Energy bounds for the spin-1 transverse-field Ising chain with bonds from the substitution A → ABAB, B → A

An infinite chain has spins Sₙ of length 1 (ħ = 1). A bond of type A adds −0.25 SˣₙSˣₙ₊₁ to H, and one of type B adds −SˣₙSˣₙ₊₁. Each site adds −1.5 Sᶻₙ. The letters are those of the infinite word that A → ABAB, B → A generates. Bound the ground-state energy per site, e.

Bounds are rounded outwards (lower ones down, upper ones up). Gaps come from the printed bounds.

The word begins ABABAABABAABABABABAABABA. The letter counts transform by [[2, 1], [2, 0]], with leading eigenvalue 1 + √3, so A and B have frequencies √3/3 and (3 − √3)/3. Counting longer words in the substituted ones gives theirs likewise. Share each term equally among the windows of three spins that hold it. H is the sum of the windows' operators, so e is at least the mean of their lowest levels.

bonds | frequency | operator | lowest level
AA | (−3 + 2√3)/3 | −0.125 Sˣ₁Sˣ₂ − 0.125 Sˣ₂Sˣ₃ − 0.5 Sᶻ₁ − 0.5 Sᶻ₂ − 0.5 Sᶻ₃ | −1.5080
AB | (3 − √3)/3 | −0.125 Sˣ₁Sˣ₂ − 0.5 Sˣ₂Sˣ₃ − 0.5 Sᶻ₁ − 0.5 Sᶻ₂ − 0.5 Sᶻ₃ | −1.5734
BA | (3 − √3)/3 | −0.5 Sˣ₁Sˣ₂ − 0.125 Sˣ₂Sˣ₃ − 0.5 Sᶻ₁ − 0.5 Sᶻ₂ − 0.5 Sᶻ₃ | −1.5734

So e ≥ −1.5633.

On four spins equal shares give −1.5557. Shares may depend on the word, if they still add up along the chain. These optimized and rounded ones do better:

bonds | frequency | operator | lowest level
AAB | (−3 + 2√3)/3 | −0.06 Sˣ₁Sˣ₂ − 0.08 Sˣ₂Sˣ₃ − 0.04 Sˣ₃Sˣ₄ − 0.74 Sᶻ₂ − 0.1 Sᶻ₃ − 0.04 Sᶻ₄ | −0.8877
ABA | (3 − √3)/3 | −0.12 Sˣ₁Sˣ₂ − 0.92 Sˣ₂Sˣ₃ − 0.11 Sˣ₃Sˣ₄ − 0.02 Sᶻ₁ − 1.36 Sᶻ₂ − 1.36 Sᶻ₃ − 0.02 Sᶻ₄ | −2.8486
BAA | (−3 + 2√3)/3 | −0.04 Sˣ₁Sˣ₂ − 0.08 Sˣ₂Sˣ₃ − 0.05 Sˣ₃Sˣ₄ − 0.04 Sᶻ₁ − 0.1 Sᶻ₂ − 0.72 Sᶻ₃ | −0.8670
BAB | 2 − √3 | −0.04 Sˣ₁Sˣ₂ − 0.02 Sˣ₂Sˣ₃ − 0.04 Sˣ₃Sˣ₄ − 0.04 Sᶻ₁ − 0.08 Sᶻ₂ − 0.08 Sᶻ₃ − 0.04 Sᶻ₄ | −0.2479

So e ≥ −1.5419.

From above, cut the chain into blocks in symmetrized ground states, so that cut bonds average to zero. For example, open blocks have ground energies −3.005 for A, −3.087 for B, −6.098 for AAB, −6.099 for ABA and −6.181 for BAB. Optimized cuts give e ≤ −1.5366 for blocks of up to 2 spins, −1.5385 for 4, −1.5392 for 6, −1.5396 for 8 and −1.5398 for 10. With up to six, the main blocks are BABAB (34% of the spins), ABABA (29%) and BAAB (28%). After 7 substitutions A and B become blocks of 1552 and 568 spins that tile the chain with the frequencies of A and B. On them, matrix-product states of bond dimension 16 have energies of at most −2390.79 and −875.00, so the mean energy over the mean length gives e ≤ −1.54046.

In the optimized lower bounds below, each window may pass to the next any operator on their common spins, which can beat the shares printed above. A gap is the distance to −1.54046, as a fraction of |e| ≈ 1.54046.

spins | words | equal shares | gap | optimized | gap | time
3 | 3 | −1.5633 | 1.5% | −1.5430 | 0.16% | 0.1 s
4 | 4 | −1.5557 | 0.99% | −1.54114 | 0.044% | 0.5 s

Hence −1.54114 ≤ e ≤ −1.54046. The lower bound comes from the optimized windows of four spins in this table, by a separate certificate that is not printed.